Bounds on the magnetization of the Kondo–Hubbard model on the chain at n = 3/4

Spin-½ electrons move on an infinite one-dimensional lattice. Each site i also has a localized spin ½, labelled i′. The bonds are j–(j+1). Each site has two bonds.

  H = −Σ_bonds t T_ij + Σ_sites [U d_i + J_K S_i·S_i′],

with T_ij = Σ_σ (c†_iσ c_jσ + h.c.), n_i = n_i↑ + n_i↓, d_i = n_i↑ n_i↓ and S_i the spin at i. Here t = 1, U = 2 and J_K = 1.5. There are n = 3/4 electrons per site. Let m be twice the total Sᶻ per site, and e(m) the lowest energy per site at that m. How large can m be in a ground state, with and without a field term −b m?

Bounds are rounded outwards (lower ones down, upper ones up), and the lines' intercepts down. Percentages come from the printed numbers, and the percentage of saturation is rounded up.

Lower bounds come from Anderson's argument. In a symmetry-averaged state equivalent terms have equal means, so one cell of H − μ Σ n_i − 2bSᶻ has the same mean as any cluster operator h with the same total coefficient for each type of term. That mean is at least the lowest level of h over all particle numbers. The coefficients are optimized on the sites 0 1 2, and then on 0 1 2 3 4, there with T_ij and S_i·S_j allowed on further pairs, in 5 s a point. Upper bounds are from matrix-product states of bond dimension up to 56. The gap between the two is given relative to the energy 0.472 that the lowest trial state gains over uncorrelated sites, filled at random so as to minimize just the on-site terms. These have energy −0.844.

At m = 1/4, with sites numbered from 1 as listed, the coefficients on three sites, at μ = −0.38 and b = 0.03, round to
  h = −(T_12 + T_23)/2 + 0.36(S_1·S_1′ + S_3·S_3′)/2 + 1.14 S_2·S_2′ + 1.22(d_1 + d_3)/2 + 0.78 d_2 + 0.38 n_2 + 0.01(Sᶻ_1 + Sᶻ_3)/2 − 0.07 Sᶻ_2 − 0.04(Sᶻ_1′ + Sᶻ_3′)/2 − 0.02 Sᶻ_2′.
With 0, 1, 2, … electrons the lowest levels are about −0.03, −1.01, −1.139, −1.139, −0.46, 0.43, 2.73. The proved minimum gives e ≥ −1.1395 − 0.38 × 0.75 + 0.03 × 0.25 = −1.417. A separate certificate, not shown, has less rounded coefficients, and its own minimum over all particle numbers gives −1.415.

At m = 3/2, the coefficients on three sites, at μ = −0.04 and b = 1.31, round to
  h = −(T_12 + T_23)/2 + 1.28(S_1·S_1′ + S_3·S_3′)/2 + 0.22 S_2·S_2′ + 0.71(d_1 + d_3)/2 + 1.29 d_2 + 0.19(n_1 + n_3)/2 − 0.15 n_2 − 1.57(Sᶻ_1 + Sᶻ_3)/2 − 1.05 Sᶻ_2 − 2.49(Sᶻ_1′ + Sᶻ_3′)/2 − 0.13 Sᶻ_2′.
The levels are about −1.31, −2.44, −2.576, −2.573, −2.00, −1.22, 0.77. The proved minimum gives e ≥ −2.5758 − 0.04 × 0.75 + 1.31 × 1.5 ≥ −0.641. A separate certificate with less rounded coefficients gives −0.639.

The table's other lower bounds, including all those on 5 sites, come from separate certificates that are not shown. Unless stated otherwise, what follows uses the better lower bound in each row. Full polarization is m = 7/4. Each certificate holds at every m, as a line of slope b below e(m).
m | lower bound, 3 sites | lower bound, 5 sites | upper bound | gap | the better bound's line
0 | −1.417 | −1.347 | −1.316 | 6.6% | −1.347
1/4 | −1.415 | −1.346 | −1.316 | 6.4% | −1.368 + 0.086m
3/4 | −1.303 | −1.205 | −1.152 | 11% | −1.473 + 0.357m
1 | −1.210 | −1.094 | −1.032 | 13% | −1.698 + 0.604m
5/4 | −0.956 | −0.882 | −0.829 | 11% | −2.135 + 1.002m
3/2 | −0.639 | −0.575 | −0.532 | 9.1% | −2.819 + 1.496m
7/4 | −0.219 | −0.191 | −0.168 | 4.9% | –
At full polarization any large enough b will do, so no line is listed.

Without a field, no line may lie above a trial energy at the ground state's m. Here the state with m = 0 reaches −1.316, so m ≤ (−1.316 + 1.473)/0.357 ≤ 0.44. That is 26% of saturation at most. By convexity and spin reversal e(0) is the minimum, so full polarization costs at least −0.191 + 1.316 = 1.125 and at most −0.168 + 1.347 = 1.179 per site. To beat the state with m = 3/2, saturation needs b ≥ (−0.191 + 0.532)/0.25 ≥ 1.364.

In a field, m minimizes e − bm. A line a + sm and a trial value Φ of e − bm then require a + (s − b)m ≤ Φ.
  At b = 0.3 the state with m = 1/4 reaches −1.391, so m ≥ (−1.391 + 1.347)/(0 − 0.3) ≥ 0.14 and m ≤ (−1.391 + 1.698)/(0.604 − 0.3) ≤ 1.01.
  At b = 0.6 the state with m = 1 reaches −1.632, so m ≥ (−1.632 + 1.473)/(0.357 − 0.6) ≥ 0.65 and m ≤ (−1.632 + 2.135)/(1.002 − 0.6) ≤ 1.26.
  At b = 0.9 the state with m = 5/4 reaches −1.954, so m ≥ (−1.954 + 1.473)/(0.357 − 0.9) ≥ 0.88 and m ≤ (−1.954 + 2.819)/(1.496 − 0.9) ≤ 1.46.
  At b = 1.2 the state with m = 3/2 reaches −2.332, so m ≥ (−2.332 + 1.698)/(0.604 − 1.2) ≥ 1.06 and m ≤ (−2.332 + 2.819)/(1.496 − 1.2) ≤ 1.65.

Convexity also brackets the field that holds a given m between chords (lower limits under 0.01 are left out):
  m = 1/4: b ≤ (−1.152 + 1.346)/0.5 ≤ 0.39
  m = 3/4: b ≥ (−1.205 + 1.316)/0.5 ≥ 0.22 and b ≤ (−1.032 + 1.205)/0.25 ≤ 0.70
  m = 1: b ≥ (−1.094 + 1.316)/0.75 ≥ 0.29 and b ≤ (−0.829 + 1.094)/0.25 ≤ 1.06
  m = 5/4: b ≥ (−0.882 + 1.032)/0.25 ≥ 0.60 and b ≤ (−0.532 + 0.882)/0.25 ≤ 1.40
  m = 3/2: b ≥ (−0.575 + 0.829)/0.25 ≥ 1.01 and b ≤ (−0.168 + 0.575)/0.25 ≤ 1.63